Moment hierarchy for a compass-type model on the bond-decorated NbO net, K = (−1, −1)

Spins 1/2 with Pauli matrices σ = (X, Y, Z) sit on the infinite NbO net with an extra site on every bond. Its 3D cell has nine sites (A1 to A3, B1 to B6), and B4(1,0,1) is B4 shifted by (1,0,1) cells. Each cell's twelve bonds form two symmetry classes:
class 1, K₁ = −1: x-bonds A1–B6, A2–B4, A3–B5; z-bonds A1–B2, A2–B1, A3–B3 (making three-site paths)
class 2, K₂ = −1: y-bonds A1–B1, A1–B4(1,0,1), A2–B3(0,0,−1), A2–B5(0,1,0), A3–B2, A3–B6(−1,−1,0) (making three-site paths)
H = Σ K σᵞᵢσᵞⱼ counts each bond once. Here γ is the bond's own axis. Bound the ground-state energy per site, e.

Bounds and proved ranges are rounded outwards (lower ends down, upper ends up). Gaps and percentages come from the printed numbers.

Let k₁, k₂ be the means of ⟨σᵞσᵞ⟩ over each class. Then e = −(2/3)k₁ − (2/3)k₂. A symmetry that permutes the bonds' axes permutes X, Y and Z with them, by a rotation that includes time reversal if the permutation is odd. Squares give a first bound. Products are symmetrized, so that anticommuting strings cancel, and a string outside H is bounded by ±1.
Call A1 site 0 and B6, B2, B1, B4(1,0,1) sites 1 to 4, with T₁ = X₀X₁+Z₀Z₂ and T₂ = Y₀Y₃+Y₀Y₄. For V = −2.4 + T₁ + T₂,
  0 ≤ V² = 5.76 − 4.8 T₁ − 4.8 T₂ + T₁² + 2T₁T₂ + T₂².
On average T₁ = 2k₁, T₂ = 2k₂, T₁² = 2, T₁T₂ = 0 and T₂² ≤ 4, so −9.6 k₁ − 9.6 k₂ ≥ −11.76.
Multiplying by 5/72 gives e ≥ −0.8167.

Any state bounds e from above. These repeat a unit along the given cell vectors, perhaps with commuting or disjoint gates on top, so that interval arithmetic can evaluate them on the infinite lattice.
optimized unit | repeated by | e ≤
nine unentangled spins | (1,0,0) (0,1,0) (0,0,1) | −0.6666
nine spins with 12 commuting gates exp(−iθSᶻSᶻ), one a bond, in local axes | (1,0,0) (0,1,0) (0,0,1) | −0.7747
one 16-site and one 11-site cluster | (1,1,2) (1,0,0) (0,1,−1) | −0.7399
one 16-site and one 11-site cluster joined by two 4-site and four 3-site gates | (1,1,2) (1,0,0) (0,1,−1) | −0.7765

The matrix ⟨P†Q⟩ over any list of operators is positive semidefinite in every state. A ground state averaged over symmetries keeps its energy, so entries can be equated under translations and 6 point operations, and many vanish or coincide by spin symmetries and time reversal. Optimizing over the remaining entries, or moments, is a semidefinite program, whose dual certificate is verified in interval arithmetic. Lists are centred on A1 and B1, with 1 included, and reach is the sum of an operator's sites' distances from the centre, in bonds. For example, with A1, B6, B2, B1 as sites 0 to 3, the matrix's real part includes
P \ Q | X₀ | X₁ | iY₀Z₂ | iZ₀Y₃
X₀ | 1 | k₁ | −k₁ | k₂
X₁ | k₁ | 1 | 0 | 0
iY₀Z₂ | −k₁ | 0 | 1 | 0
iZ₀Y₃ | k₂ | 0 | 0 | 1

rung | operators added (how many at each centre) | moments | e ≥ | relative gap to −0.7765 | uncertified k₁, k₂ | seconds
1 | X, Y, Z to reach 1 (15+9); H's own bond strings to reach 1 (4+2) | 3 | −0.8165 | 5.2% | 0.41, 0.82 | <0.1
2 | X, Y, Z to reach 8 (669+699); H's own bond strings to reach 11 (104+104) | 818 | −0.8165 | 5.2% | 0.41, 0.82 | 0.8
3 | other Pauli strings on bonds to reach 15 (2048+2048) | 824 | −0.8039 | 3.5% | 0.39, 0.82 | 0.9
4 | products of spins two steps apart to reach 8 (738+657) | 1083 | −0.7998 | 3.0% | 0.39, 0.81 | 2
5 | three-spin products to reach 8 (918+513) | 1319 | −0.7811 | 0.59% | 0.35, 0.82 | 2
6 | H's own bond strings to reach 15 (256+256); products of spins two steps apart to reach 14 (3870+3357); three-spin products to reach 14 (3186+1971) | 4109 | −0.7808 | 0.55% | 0.35, 0.83 | 81
Three-spin products live on connected triples.

Starting from rung 5's −0.7811, each group of operators is either dropped or extended by one shell, and the extensions' gains were used to choose rung 6:
operators | e ≥ if dropped | next reach (how many) | moments | e ≥ if extended
X, Y, Z | −0.7811 | not run | – | –
H's own bond strings | −0.7833 | 13 (180+150) | 1916 | −0.7810
other Pauli strings on bonds | −0.7811 | not run | – | –
products of spins two steps apart | −0.7816 | 10 (1458+1179) | 1432 | −0.7811
three-spin products | −0.7998 | 9 (1242+999) | 1495 | −0.7810
Dropping three-spin products costs most, 0.0187 or 407% of that rung's gap. Adding other Pauli strings on bonds gained 0.0126 at first, but none of that is lost by dropping them now.

Rung 6 raises the −0.8167 worked out above to −0.7808, with a separate certificate that isn't printed. So −0.7808 ≤ e ≤ −0.7765, which is 0.1099 to 0.1142 below the unentangled state's −0.6666. Diagonalizing 9 sites with periods (1,0,0) (0,1,0) (0,0,1) gives an uncertified −0.7775. Minimizing and maximizing a mean under rung 5 and e ≤ −0.7765 bounds it too.
symmetry-averaged mean | rung 6, uncertified | best trial state | proved range
k₁ | 0.346 | 0.325 | 0.278 to 0.415
k₂ | 0.825 | 0.840 | 0.750 to 0.887

At other values of K₂, rung 5 and a state with commuting gates, its repeating unit and angles chosen afresh for each row, give these bounds, beside the rung's uncertified means:
K₂ | e ≥ | e ≤ | relative gap | k₁ | k₂
−1.75 | −1.2311 | −1.2295 | 0.13% | 0.20 | 0.94
−1.5 | −1.0754 | −1.0731 | 0.21% | 0.23 | 0.92
−1.25 | −0.9243 | −0.9206 | 0.40% | 0.28 | 0.89
−0.75 | −0.6527 | −0.6411 | 1.8% | 0.45 | 0.70
−0.5 | −0.5515 | −0.5127 | 7.6% | 0.58 | 0.49
0 | −0.4715 | −0.4714 | 0.021% | 0.71 | 0.00